Bounding an observable with 2-RDM conditions: 7 electrons in 5 orbitals of the methylperoxyl radical with its C–O2 bond stretched to 1.65 Å

The methylperoxyl radical (CH₃O₂, SMILES CO[O], with its heavy atoms numbered from the left), with its C–O2 bond stretched from 1.41 to 1.65 Å. Its heavy atoms lie in the xy plane. Bond lengths in Å: O2–O3 1.30. We keep 7 electrons in 5 localized ROHF/cc-pVDZ orbitals of the doublet, and freeze the other 18. Filled in the mean field: 1 = πz(O2–O3), 2 = p(O3), 3 = σ(C–O2). Half filled: 4 = πz*(O2–O3). Empty: 5 = σ*(C–O2).

H = Σ h_pq E_pq + ½ Σ (pq|rs)(E_pq E_rs − δ_qr E_ps), where E_pq = a_p†a_q + b_p†b_q, and a and b annihilate up and down electrons. Our bounds are for this finite model, defined by these rounded integrals, with h_pq = h_qp, (pq|rs) = (qp|rs) = (rs|pq) and all others zero. All energies are in millihartree.
h11 = −3626, h22 = −3446, h33 = −3692, h44 = −3412, h55 = −2512, h14 = 39, h23 = −130, h25 = −65, h35 = 609
(11|11) = 686, (11|22) = 405, (11|33) = 584, (11|44) = 465, (11|55) = 462, (22|22) = 794, (22|33) = 324, (22|44) = 681, (22|55) = 282, (33|33) = 752, (33|44) = 363, (33|55) = 608, (44|44) = 725, (44|55) = 307, (55|55) = 600
(12|12) = 6, (13|13) = 44, (14|14) = 105, (15|15) = 17, (23|23) = 3, (24|24) = 35, (25|25) = 10, (34|34) = 8, (35|35) = 171, (45|45) = 4
(11|14) = 106, (11|23) = 13, (11|25) = −1, (11|35) = −167, (22|14) = −124, (22|23) = 12, (22|25) = 56, (22|35) = −52, (33|14) = 110, (33|23) = −1, (33|25) = −22, (33|35) = −121, (44|14) = −112, (44|23) = 11, (44|25) = 43, (44|35) = −74, (55|14) = 78, (55|23) = −10, (55|25) = −29, (55|35) = −7
(12|13) = 2, (12|15) = −1, (12|24) = −13, (12|45) = −2, (13|15) = −23, (13|24) = −1, (13|34) = 19, (13|45) = −11, (14|23) = −1, (14|25) = −19, (14|35) = −47, (15|24) = −1, (15|34) = −10, (15|45) = 7, (23|25) = 2, (23|35) = −14, (24|45) = 4, (25|35) = −11, (34|45) = −5

We want two-sided bounds on A = E51², twice the amplitude for moving a pair from πz(O2–O3) to σ*(C–O2), in the lowest doublet. Which conditions matter for it? The variational 2-RDM (two-electron reduced density matrix) lower bound, or bootstrap, is a semidefinite program. Its unknowns are the one- and two-body moments (expectation values), and it minimizes ⟨H⟩ under conditions that the true state meets. The moments that it finds, the minimizer, need not be those of any state. They can be taken real, and averaged over spin rotations and the changes of orbitals' signs that leave H unchanged. For an open shell, averaging over rotations makes the program smaller but the bound weaker. We start with the sum rules ⟨N⟩ = 7, ⟨E_pq N⟩ = 7⟨E_pq⟩ and ⟨S²⟩ = ¾, and with ⟨O†O⟩ ≥ 0 for every O that removes two electrons (the P condition), adds two (Q) or moves one (G). To bound A, we minimize ⟨A⟩ or ⟨−A⟩ instead, with the ceiling ⟨H⟩ ≤ −14716.92, which is just above the energy of the trial state. At each step we try further conditions, going on to larger ones, up to a limit, if none gains much. We shortlist them by their results, and from that list keep the cheapest that narrows the range at least nine tenths as much as the best. Tables also give the gain in the energy bound.

For orbital 1, say, n1 = E11, m1 = 2 − n1, q1 = n1 − 1, S1 is its spin, and z1, s1 and d1 project on zero, single and double occupation. A configuration lists the number of electrons in each orbital. We compare with a trial state, here the lowest doublet eigenvector, at −14716.924. Its main configurations, with their weights rounded down, are 22210 97.8%, 22012 1.3%, 11221 0.30%, 12121 0.18%, 21112 0.08%, 22111 0.07%. Numbers are computed in floating point unless they are called proved. Proved bounds are rounded outwards. Unproved energies and gains can be off by 1 in their last digit, as we round them so that they add up. Working uses the printed numbers, an expectation value given without working uses the unrounded moments, and a 0 may be a small number rounded.

The trial state has ⟨A⟩ = −0.0211. Adding λA to H, made Hermitian, would change its energy by λ⟨A⟩ − ½χλ² to second order, with χ = 1.54 per hartree. So actual states with a small extra energy g can shift ⟨A⟩ by about √(2χg). P, Q and G bound the energy by −14717.882, which is g = 0.962 below the ceiling, and that suggests a range of ±0.0544. Diagonalizing H + λA for all λ shows that actual doublet states within that g shift it by −0.0544 and +0.0544 at most.

Step 1. The range is −0.0984 to 0.0412, a width of 0.1396. We always look at the end that is further from the trial state's value. Here that is the lower end, the minimizer of ⟨A⟩. We show a few of the moments, rounded, in units of 10⁻⁵. We mostly pick ones that differ a lot from the trial state's, or that A or a test below depends on.
moment | meaning | trial state | minimizer
m2 | holes in p(O3) | 494 | 1213
z3 | σ(C–O2) empty | 1332 | 1338
m2q4 | holes in p(O3) times excess electrons in πz*(O2–O3) | 325 | 1007
S1·S2 | spin correlation of πz(O2–O3) and p(O3) | 18 | 57
S3·S4 | spin correlation of σ(C–O2) and πz*(O2–O3) | 15 | 487
E51² | a pair from πz(O2–O3) to σ*(C–O2) | −2113 | −9838
E41E52 | electrons from πz(O2–O3) to πz*(O2–O3) and from p(O3) to σ*(C–O2) | 7693 | 10659
Against the trial state, the minimizer changes the terms of H that move no electrons by +4.85. Among the others, it saves most on moving a pair from πz(O2–O3) to σ*(C–O2) (−1.31), then two electrons from πz(O2–O3) and p(O3) to πz*(O2–O3) and σ*(C–O2) (−1.10), then two electrons from πz(O2–O3) and σ(C–O2) to πz*(O2–O3) and σ*(C–O2) (−0.81).

To find the numbered tests, we scan thousands of simple inequalities at the minimizer, and pick a few that it breaks, favouring short ones with a large estimated gain. For contrast, we sometimes add one that it meets.

(1) Let T = S1 + S4, the spin of πz(O2–O3) and πz*(O2–O3), and R = S − T. They must couple to spin ½, so T·S = ½(S² + T² − R²) is 0 if T² = 0, and otherwise has these ranges: T² = ¾, −¼ to ¾; T² = 2, −½ to 1. So T² − T·S ≥ 0.
⟨T·R⟩ = ⟨S1·S2 + S1·S3 + S1·S5 + S2·S4 + S3·S4 + S4·S5⟩ = 57 + (−70) + 25 + 49 + 487 + (−298) = 250
With T·S = T² + T·R, ⟨T² − T·S⟩ = ⟨−T·R⟩ = −250, which is impossible. The trial state gives 47.

(2) An odd number of electrons in p(O3) and πz*(O2–O3) leaves a net spin. With Y = m2 − q4 and T = S2 + 2 S3 − S4, Y + 2Tz is odd, so its square is at least 1, and averaging over rotations gives 3Y² + 4T² ≥ 3.
⟨Y²⟩ = ⟨1 + m2 + 2 z2 − s4 − 2 m2q4⟩ = 100000 + 1213 + 2(25) − 98873 − 2(1007) = 376
⟨T²⟩ = ⟨¾ s2 + 3 s3 + ¾ s4 + 4 S2·S3 − 2 S2·S4 − 4 S3·S4⟩ = ¾(1163) + 3(454) + ¾(98873) + 4(−179) − 2(49) − 4(487) = 73627
⟨3Y² + 4T² − 3⟩ = 3(376) + 4(73627) − 300000 = −4364, which is impossible. The trial state gives 3720.

(3) The spin of πz*(O2–O3) can couple to σ(C–O2) only while that holds one electron, and S3·S4 is −¾ in a singlet and ¼ in a triplet. So S3·S4 ≤ ¼ s3.
⟨¼ s3 − S3·S4⟩ = ¼(454) − 487 = −373.5, which is impossible. The trial state gives 73.

(4) An orbital that is empty or doubly occupied acts as a spin ½ (Anderson's pseudospin), which adding a pair flips. W = ¼[(n1 − 1)(n2 − 1) + (E12² + E21²)] is a product of the pseudospins of πz(O2–O3) and p(O3). It is ¼ or −¾ if neither is singly occupied, and otherwise 0. So W ≤ ¼(1 − s2).
⟨¼(1 − s2) − W⟩ = ⟨¼ m1 + ½ z2 − ¼ m1m2 − ½ E21²⟩ = ¼(1045) + ½(25) − ¼(769) − ½(140) = 11.5, so it holds. The trial state gives 54.

Erdahl's T1 condition is ⟨O†O + OO†⟩ ≥ 0 for any sum O of products of three annihilators. The three-body terms cancel. Braces limit O to some orbitals. We can ask that a few orbitals have a positive reduced density matrix, with only the electron numbers and spins that the other orbitals can complete. Its higher moments are new unknowns, shared with any other condition on those orbitals. The Brillouin conditions are ⟨[H, E_pq]⟩ = 0, which holds in any eigenstate.
A condition's cost is its number of Lagrange multipliers: one for an equation or inequality, and r(r + 1)/2 for each spin block with r rows, which makes 1000 for P, Q and G.
To search for good orbitals for a type of condition, we estimate the gains of many choices for the end that we look at, solve with up to three of the most promising, and list the best for that end. Other candidates may just take the orbitals of a numbered test. In all we solve with 22 conditions, and list 10. From a long list like this one we also drop some at random, but never the best of all for that end.
condition | cost | energy gain | least ⟨A⟩ | greatest ⟨A⟩ | width
(1) alone | 1 | 0.016 | −0.0958 | 0.0403 | 0.1361
(2) alone | 1 | 0.010 | −0.0977 | 0.0408 | 0.1385
(1) for every choice of orbitals | 10 | 0.020 | −0.0953 | 0.0402 | 0.1355
Brillouin conditions | 10 | 0.000 | −0.0984 | 0.0412 | 0.1396
density matrix of {3,4} | 14 | 0.021 | −0.0971 | 0.0403 | 0.1374
(3) for every choice of orbitals | 20 | 0.021 | −0.0971 | 0.0403 | 0.1374
density matrix of {2,3,4} | 70 | 0.095 | −0.0924 | 0.0372 | 0.1296
density matrix of {1,4,5} | 70 | 0.252 | −0.0762 | 0.0290 | 0.1052
density matrices of {2,3,4} and {3,4,5} | 140 | 0.317 | −0.0807 | 0.0269 | 0.1076
T1 on {1,2,3,5} | 220 | 0.088 | −0.0902 | 0.0370 | 0.1272
The Brillouin conditions close 0% of the energy gap, and 0% of the range. We keep the density matrix of {1,4,5}.

Step 2. We look at the lower end, the minimizer of ⟨A⟩.
moment | meaning | trial state | minimizer
m1n5 | holes in πz(O2–O3) times electrons in σ*(C–O2) | 580 | 1340
S3·S4 | spin correlation of σ(C–O2) and πz*(O2–O3) | 15 | 401
S4·S5 | spin correlation of πz*(O2–O3) and σ*(C–O2) | −65 | −376
E51² | a pair from πz(O2–O3) to σ*(C–O2) | −2113 | −7622
E41E53 | electrons from πz(O2–O3) to πz*(O2–O3) and from σ(C–O2) to σ*(C–O2) | 5738 | 6623

(5) An odd number of electrons in πz(O2–O3) and σ(C–O2) leaves a net spin. With Y = m1 + m3 − 2 n5 + 1 and T = S1 + S3, Y + 2Tz is odd, so 3Y² + 4T² ≥ 3.
⟨Y²⟩ = ⟨1 + 3 m1 + 3 m3 + 2 z1 + 2 z3 + 8 d5 + 2 m1m3 − 4 m1n5 − 4 m3n5⟩ = 100000 + 3(805) + 3(3098) + 2(150) + 2(1342) + 8(1580) + 2(382) − 4(1340) − 4(5932) = 99009
⟨T²⟩ = ⟨¾ s1 + ¾ s3 + 2 S1·S3⟩ = ¾(506) + ¾(414) + 2(−131) = 428
⟨3Y² + 4T² − 3⟩ = 3(99009) + 4(428) − 300000 = −1261, which is impossible. The trial state gives 2257.

(6) While πz*(O2–O3) holds one electron, the other orbitals have spin 0 or 1, to make ½ in all. Then S4·S = ½(S² + S4² − (S − S4)²) is ¾ or −¼. So S4·S ≤ ¾ s4.
⟨S4·S⟩ = ⟨¾ s4 + S1·S4 + S2·S4 + S3·S4 + S4·S5⟩ = ¾(99262) + 0 + 34 + 401 + (−376) = 74505.5
⟨¾ s4 − S4·S⟩ = ¾(99262) − 74505.5 = −59, which is impossible. The trial state gives 29.4.

T2 is like T1, but for products of a creator followed by two annihilators. Three sets in braces give the orbitals for each of O's three factors. Doublet or quartet limits O to that spin.
We solve with 23 conditions, and list 10.
condition | cost | energy gain | least ⟨A⟩ | greatest ⟨A⟩ | width
(6) alone | 1 | 0.003 | −0.0761 | 0.0287 | 0.1048
(5) alone | 1 | 0.014 | −0.0753 | 0.0282 | 0.1035
(6) for every choice of orbitals | 5 | 0.003 | −0.0761 | 0.0287 | 0.1048
Brillouin conditions | 10 | 0.000 | −0.0762 | 0.0290 | 0.1052
(5) for every choice of orbitals | 30 | 0.014 | −0.0753 | 0.0282 | 0.1035
density matrix of {2,3,5} | 70 | 0.124 | −0.0702 | 0.0231 | 0.0933
T2 on {2,3}†{2,3}{4,5} | 172 | 0.032 | −0.0746 | 0.0272 | 0.1018
T1 on {1,5}{1,2,3}{2,3,5} | 181 | 0.048 | −0.0741 | 0.0262 | 0.1003
density matrix of {2,3,4,5} | 296 | 0.568 | −0.0439 | −0.0038 | 0.0401
quartet T2 on {2,3,4,5}†{1,3,5}{2,3,5} | 300 | 0.092 | −0.0725 | 0.0250 | 0.0975
We keep the density matrix of {2,3,4,5}.

T2′ extends T2 by letting each of its two squares add its own single annihilators, on any of the same orbitals, to O.
For comparison, we add whole conditions to P, Q and G in place of ours.
condition | cost | energy gap | width | width with the Brillouin conditions too
all of T1 | 875 | 0.722 | 0.1139 | 0.1139
all of T2′ | 10455 | 0.005 | 0.0103 | 0.0103

For the member of the multiplet with Sz = S, which S₊ annihilates, instead of the average over rotations, P, Q and G alone would cost 2795 and leave an energy gap of 0.174.

For the conditions that we kept, the Lagrange multipliers write A and −A as constants plus terms with nonnegative expectation values (sum-of-squares certificates, too long to print). Rounding them and the trial state, checking in exact arithmetic and rounding the result outwards proves −0.0439 ≤ ⟨A⟩ ≤ −0.0038.